Stability against breakup of a negative biexciton with hole masses 5 and 1.5 and electron masses 5, 3 and 1

Five point charges move in continuous three-dimensional space, with H = Σ pᵢ²/2mᵢ + Σᵢ<ⱼ qᵢqⱼ/rᵢⱼ and ħ = 1. Particles 1 to 5 have charges +1, −1, −1, +1, −1 and masses 5, 5, 3, 1.5, 1. E is the bottom of the spectrum, at zero total momentum. Labels such as 12 name groups of particles. Is there a bound state, and by how much?

All bounds are rounded outwards (lower ones down, upper ones up). Percentages come from the printed numbers and, except the first trial function's, are rounded down.

By the HVZ theorem the continuum starts at the lowest breakup into two fragments. A trial energy proves binding only against lower bounds on those. A fragment with no attraction counts as 0, and a pair with attraction −g/r and ν = 1/mᵢ + 1/mⱼ has −g²/(2ν). Triples are bounded below by a verified local energy (Barta) or by their pairs, and quadruples by a splitting into triples. Upper bounds come from Gaussians or from their own breakups. Rounded outwards:
12: g = 1, ν = 0.4, energy −1.25
13: g = 1, ν = 8/15, energy −0.9375
15: g = 1, ν = 1.2, energy [−0.41667, −0.41666]
24: g = 1, ν = 13/15, energy [−0.57693, −0.57692]
34: g = 1, ν = 1, energy −0.5
45: g = 1, ν = 5/3, energy −0.3
123: [−1.25195, −1.25000], not shown to be below its pair 12
124: [−1.25190, −1.25000], not shown to be below its pair 12
125: [−1.25171, −1.25000], not shown to be below its pair 12
134: [−0.93890, −0.93750], not shown to be below its pair 13
135: [−0.93900, −0.93750], not shown to be below its pair 13
145: [−0.41758, −0.41666], not shown to be below its pair 15
234: [−0.58727, −0.58383], at least 1.1% below its pair 24
245: [−0.57775, −0.57692], not shown to be below its pair 24
345: [−0.50084, −0.50000], not shown to be below its pair 34
1234: [−1.91674, −1.75000]
1235: [−1.32172, −1.25000]
1245: [−1.59202, −1.55000]
1345: [−1.30279, −1.23750]
2345: [−0.69708, −0.58383]

The breakups are:
fragments | their charges | energy
345 + 12 | −1, 0 | [−1.75084, −1.75000]
125 + 34 | −1, 0 | [−1.75171, −1.75000]
1234 + 5 | 0, −1 | [−1.91674, −1.75000]
123 + 45 | −1, 0 | [−1.55195, −1.55000]
1245 + 3 | 0, −1 | [−1.59202, −1.55000]
245 + 13 | −1, 0 | [−1.51525, −1.51442]
135 + 24 | −1, 0 | [−1.51593, −1.51442]
124 + 35 | +1, −2 | [−1.25190, −1.25000]
1235 + 4 | −2, +1 | [−1.32172, −1.25000]
1345 + 2 | 0, −1 | [−1.30279, −1.23750]
234 + 15 | −1, 0 | [−1.00394, −1.00049]
134 + 25 | +1, −2 | [−0.93890, −0.93750]
2345 + 1 | −2, +1 | [−0.69708, −0.58383]
145 + 23 | +1, −2 | [−0.41758, −0.41666]
235 + 14 | −3, +2 | 0
The threshold is in [−1.91674, −1.75000].

A first trial function is exp(−Σ aᵢⱼrᵢⱼ²), with a₁₂ = 1.8, a₁₃ = 0.0067, a₁₅ = 0.0013, a₂₄ = 0.0025, a₃₄ = 0.28, a₄₅ = 6.9×10⁻⁴ and the rest zero. Its kinetic energy is (3/2)Σaν ≈ (3/2)(1.8 × 0.4 + 0.0067 × 8/15 + 0.0013 × 1.2 + 0.0025 × 13/15 + 0.28 × 1 + 6.9×10⁻⁴ × 5/3) ≈ 1.513. Each ⟨1/r⟩ is √(8/(πΩ)), where Ω is the pair's resistance in a network of conductances aᵢⱼ: Ω₁₂ = 0.5550, Ω₁₃ = 104.0, Ω₁₄ = 105.4, Ω₁₅ = 515.2, Ω₂₃ = 104.3, Ω₂₄ = 105.6, Ω₂₅ = 515.6, Ω₃₄ = 3.546, Ω₃₅ = 547.8, Ω₄₅ = 547.5. The potential energy is −2.142 − 0.1565 + 0.1554 − 0.07030 + 0.1563 − 0.1553 + 0.07028 − 0.8474 + 0.06818 − 0.06820 ≈ −2.990. The total, about −1.477, is 23% short of −1.91674.

Sums of such Gaussians, with every aᵢⱼ locally optimized as a random search adds terms, under a growing cap on their widths (and, below 50 terms, for 8% weaker repulsions, as a first search without this stayed above the lowest breakup), give in ball arithmetic the upper bounds U. Margins are relative, and rounded down.
Gaussians | U | margin below −1.91674 | below −1.75000 (no proof) | seconds
1 | −1.447 | −24.6% | −17.4% | 0.07
4 | −1.682 | −12.3% | −3.89% | 0.3
12 | −1.693 | −11.7% | −3.26% | 1
35 | −1.71290 | −10.7% | −2.12% | 2.6
100 | −1.74964 | −8.72% | −0.0206% | 6.5
300 | −1.75025 | −8.69% | 0.0142% | 30
With one Gaussian, this search didn't improve on the function above.

The best U is 2.5×10⁻⁴ below the fragments' own upper bound, but two upper bounds prove nothing. Binding stays unproved until 345 + 12, 125 + 34 and 1234 + 5 can be shown to lie above −1.75025. A separate splitting of H into triples gives E ≥ −2.3044, so the binding energy is at most 0.555.

In the last trial state (⟨1/r⟩ is rounded so as to raise the energy, and ⟨r⟩ is uncertified):
pairs | qᵢqⱼ | ⟨1/r⟩ | ⟨r⟩ | ⟨r⟩ of the pair alone
12 | −1 | 2.4650 | 0.615 | 0.600
13 | −1 | 0.24309 | 12.3 | 0.800
14 | +1 | 0.20197 | 12.4 | –
15 | −1 | 0.0044705 | 285 | 1.80
23 | +1 | 0.21254 | 12.3 | –
24 | −1 | 0.21392 | 12.4 | 1.30
25 | +1 | 0.0044706 | 285 | –
34 | −1 | 0.99295 | 1.51 | 1.50
35 | +1 | 0.0044688 | 285 | –
45 | −1 | 0.0044687 | 285 | 2.50